A trapped electron with 32 nuclei, in a field

An electron spin 1/2 has H = 400 Sᶻ + Σ A S·I (model values, MHz) with 6 × ³⁵Cl (I = 3/2, A = 24), 6 × ¹⁹F (I = 1/2, A = 10), 8 × ³⁹K (I = 3/2, A = 8) and 12 × ³⁵Cl (I = 3/2, A = 2). Bound the lowest energy E at M = Sᶻ + Σ Iᶻ = −33/2, −1/2 and 43/2.

Bounds are rounded outwards (lower ones down, upper ones up), and the pieces' minima and the coefficients in Hψ/ψ are rounded down. Gains and percentages come from the printed bounds.

A star of bonds has no sign problem, so by Perron–Frobenius each group's total spin K is maximal in the lowest state, K = (9, 3, 12, 18). Give each a piece A S·K + βSᶻ − μm, with m = Sᶻ + Kᶻ. These sum to H − μM if Σβ = 400 + 3μ, and then E ≥ μM + the sum of their minima. Their lower Breit–Rabi levels are −A/4 − μm − ½√(A²(K+½)² + 2Aβm + β²), or AK/2 ± β/2 − μm in the stretched states m = ±(K+½). With μ = 0, β = (231, 79, 74, 16) gives E ≥ −229.380 − 55.923 − 87.282 − 26.697 = −399.282 at every M.

Barta's bound is E ≥ min Hψ/ψ for any ψ > 0, with the off-diagonal elements made negative. View a group as 2K qubits with n up, and take ψ = Π zⁿ. To the diagonal energy, flip-flops add −Σ|A|z(2K − n)/2 with the electron up, and −Σ|A|n/(2z) with it down.

M = −33/2. The basis state Sᶻ = −1/2, Kᶻ = (9, 3, −10, −18) gives E ≤ −(400 + 24×9 + 10×3 − 8×10 − 2×18)/2 = −265. With μ = −4.3 the minima are:
  A = 24, β = 111, at m = 11/2: −6 + 23.65 − ½√(228² + 29304 + 111²) ≥ −135.328
  A = 10, β = 56.1, at m = −1/2: −2.5 − 2.15 − ½√(35² − 561 + 56.1²) ≥ −35.518
  A = 8, β = 177, at m = −11/2: −2 − 23.65 − ½√(100² − 15576 + 177²) ≥ −105.889
  A = 2, β = 43, at m = −37/2 (stretched): 18 − 21.5 − 79.55 ≥ −83.050
So E ≥ −135.328 − 35.518 − 105.889 − 83.050 + 70.95 = −288.835. With z = (1.66, 1.17, 0.756, 0.121), Hψ/ψ is at least:
  electron up, Σn = 25: −459.592 + 31.92n₁ + 10.85n₂ + 7.024n₃ + 1.121n₄, least at (0, 0, 0, 25): −431.567
  electron down, Σn = 26: −11 − 19.229n₁ − 9.274n₂ − 9.292n₃ − 9.265n₄, least at (18, 0, 8, 0): −431.458
So E ≥ −431.567 by Barta. Diagonalizing 3852 states certifies [−282.643, −282.642], with ⟨Kᶻ⟩ ≈ (6.57, 0.05, −4.87, −17.82).

M = −1/2. The basis state Sᶻ = −1/2, Kᶻ = (9, 3, 6, −18) gives E ≤ −(400 + 24×9 + 10×3 + 8×6 − 2×18)/2 = −329. With μ = −3 the minima are:
  A = 24, β = 95, at m = 17/2: −6 + 25.5 − ½√(228² + 38760 + 95²) ≥ −138.432
  A = 10, β = 47, at m = 5/2: −2.5 + 7.5 − ½√(35² + 2350 + 47²) ≥ −33.027
  A = 8, β = 198, at m = 13/2: −2 + 19.5 − ½√(100² + 20592 + 198²) ≥ −114.595
  A = 2, β = 51, at m = −37/2 (stretched): 18 − 25.5 − 55.5 ≥ −63.000
So E ≥ −138.432 − 33.027 − 114.595 − 63.000 + 1.5 = −347.554. With z = (1.8, 1.8, 1.7, 1), Hψ/ψ is at least:
  electron up, Σn = 41: −631 + 33.6n₁ + 14n₂ + 10.8n₃ + 2n₄, least at (0, 0, 5, 36): −505
  electron down, Σn = 42: −11 − 18.667n₁ − 7.778n₂ − 6.353n₃ − 2n₄, least at (18, 6, 18, 0): −508.028
So E ≥ −508.028 by Barta. Diagonalizing 6419 states certifies [−339.845, −339.844], with ⟨Kᶻ⟩ ≈ (8.44, 2.40, 6.99, −17.85).

M = 43/2. The basis state Sᶻ = −1/2, Kᶻ = (9, 3, 12, −2) gives E ≤ −(400 + 24×9 + 10×3 + 8×12 − 2×2)/2 = −369. With μ = −1 the minima are:
  A = 24, β = 155, at m = 17/2: −6 + 8.5 − ½√(228² + 63240 + 155²) ≥ −184.081
  A = 10, β = 61, at m = 5/2: −2.5 + 2.5 − ½√(35² + 3050 + 61²) ≥ −44.711
  A = 8, β = 46, at m = 23/2: −2 + 11.5 − ½√(100² + 8464 + 46²) ≥ −62.229
  A = 2, β = 135, at m = −5/2: −0.5 − 2.5 − ½√(37² − 1350 + 135²) ≥ −70.536
So E ≥ −184.081 − 44.711 − 62.229 − 70.536 − 21.5 = −383.057. With z = (2.47, 6.52, 8.41, 36.6), Hψ/ψ is at least:
  electron up, Σn = 63: −2843.08 + 41.64n₁ + 37.6n₂ + 37.64n₃ + 37.6n₄, least at (0, 6, 21, 36): −473.44
  electron down, Σn = 64: −11 − 16.859n₁ − 5.767n₂ − 4.476n₃ − 1.028n₄, least at (18, 6, 24, 16): −472.936
So E ≥ −473.44 by Barta. Diagonalizing 2541 states certifies [−374.259, −374.258], with ⟨Kᶻ⟩ ≈ (8.93, 2.97, 11.88, −1.79).

Each bound's distance from the upper end of E's enclosure, relative to that end's gain below the basis state. The last two bounds optimize a log ψ that is quadratic in the n's:
M | gain | pieces | Barta | quadratic, lower | quadratic, upper
−33/2 | 17.642 | 35% | 844% | −290.59 (45%) | −282.568 (0.42%)
−1/2 | 10.844 | 71% | 1551% | −348.19 (77%) | −339.769 (0.69%)
43/2 | 5.258 | 167% | 1886% | −383.25 (171%) | −374.212 (0.87%)